Consistent marginals for the spin-(½, 3/2, 3/2, ½) Heisenberg orthogonal-dimer chain

Each cell n ∈ ℤ has spins aₙ, bₙ, cₙ and dₙ of lengths ½, 3/2, 3/2 and ½ (ħ = 1), and

H = Σₙ [aₙ·bₙ + aₙ·cₙ + bₙ·dₙ + cₙ·dₙ + 0.75 (bₙ·cₙ + dₙ·aₙ₊₁)].

Bound the ground-state energy per cell, e, by requiring a cluster's density matrix to look translation invariant.

Gaps and percentages come from the printed, rounded numbers.

On the consecutive sites c₁, d₁, a₂, b₂, c₂, d₂, a₃ (written c₁…a₃), sharing each term equally among its copies gives

K = a₂·b₂ + a₂·c₂ + b₂·d₂ + (1/2) (c₁·d₁ + c₂·d₂) + (3/4) b₂·c₂ + (3/8) (d₁·a₂ + d₂·a₃),

whose translates add up to H. The lowest sectors of K begin at −4.687 for total spin ½ (29 multiplets), −4.675 for 3/2 (46) and −4.120 for 5/2 (45). So e ≥ −4.687 (bounds are verified and rounded outwards). Averaged over translations, the true state has the same reduced density matrix (marginal) on c₁d₁a₂ and c₂d₂a₃, and minimizing ⟨K⟩ under that condition raises the bound to −4.123. To see what matters, each row below requires one more operator to have the same mean on all its copies in the cluster. Each was picked for its gain and simplicity, from up to 13 tried at that step.

operator | copies' means in the previous optimal density matrix | e ≥ | part of the full gain so far
cₙ·dₙ | −1.24, 0.24 | −4.123 | 100%

The multipliers of these conditions add terms that cancel between translates. Rounded, they give the certificate

K′ = a₂·b₂ + a₂·c₂ + b₂·d₂ + c₂·d₂ + 0.75 b₂·c₂ + 0.375 d₁·a₂ + 0.375 d₂·a₃.

The cluster also holds c₁, which this operator leaves free but the sectors count. The lowest sectors of K′ begin at −4.123 for total spin ½, −4.123 for 3/2 and −4.123 for 5/2. So e ≥ −4.123.

Matrix-product states of bond dimension χ give e ≤ −3.504 (χ = 2), −3.757 (χ = 4), −4.1105 (χ = 8) and −4.1106 (χ = 32). The best product state found has −2.5417, so the correlation energy is about 1.5689. The table's three lower bounds impose no condition, equal means for the terms of H, and equal marginals. The gap from the third to −4.1106 is given relative to the correlation energy.

best cluster tried of each length | states | no condition | terms of H | marginals | gap | time
a₁…a₂ | 128 | −4.173 | −4.173 | −4.173 | 4.0% | 0.2 s
d₁…a₃ | 256 | −4.123 | −4.123 | −4.123 | 0.79% | 0.1 s
c₁…a₃ | 1024 | −4.687 | −4.123 | −4.123 | 0.79% | 0.4 s
a₁…d₂ | 4096 | −4.169 | −4.123 | −4.123 | 0.79% | 2 s
a₁…a₃ | 8192 | −4.143 | −4.1143 | −4.1139 | 0.21% | 5 s

Hence −4.1139 ≤ e ≤ −4.1106. The lower bound comes from the marginals on a₁…a₃, by a separate certificate that is not printed. On a₁…a₃, operators outside H close 11% of the gap left at −4.1143.

uncertified mean | optimum on 7 spins | on 9 | trial state
aₙ·bₙ | −0.483 | −0.485 | −0.486
aₙ·cₙ | −0.483 | −0.485 | −0.486
bₙ·dₙ | −0.483 | −0.484 | −0.486
cₙ·dₙ | −0.483 | −0.484 | −0.486
bₙ·cₙ | −2.750 | −2.750 | −2.750
dₙ·aₙ₊₁ | −0.169 | −0.149 | −0.136

The optimum has entropy 2.00 bits on c₁…a₃ but 3.71 on c₁d₁a₂, a drop that no translation-invariant state can have. On a₁…a₃ the drop is 0.21 bits.

With coefficient g on O = bₙ·cₙ + dₙ·aₙ₊₁, equal marginals within a₁…a₃ and freshly optimized trial states with χ ≤ 16 give:

g | e ≥ | e ≤ | product state | gap | ⟨O⟩ at the optimum | in the trial state
0.375 | −3.332 | −3.321 | −2.271 | 1.0% | −0.906 | −0.877
0.75 | −4.1139 | −4.1105 | −2.5417 | 0.22% | −2.899 | −2.886
1.125 | −5.219 | −5.208 | −3.257 | 0.56% | −2.994 | −2.968
1.5 | −6.750001 | −6.749999 | −4.083333 | 0.000075% | −4.500 | −4.500
2.25 | −10.125001 | −10.124999 | −5.847222 | 0.000047% | −4.500 | −4.500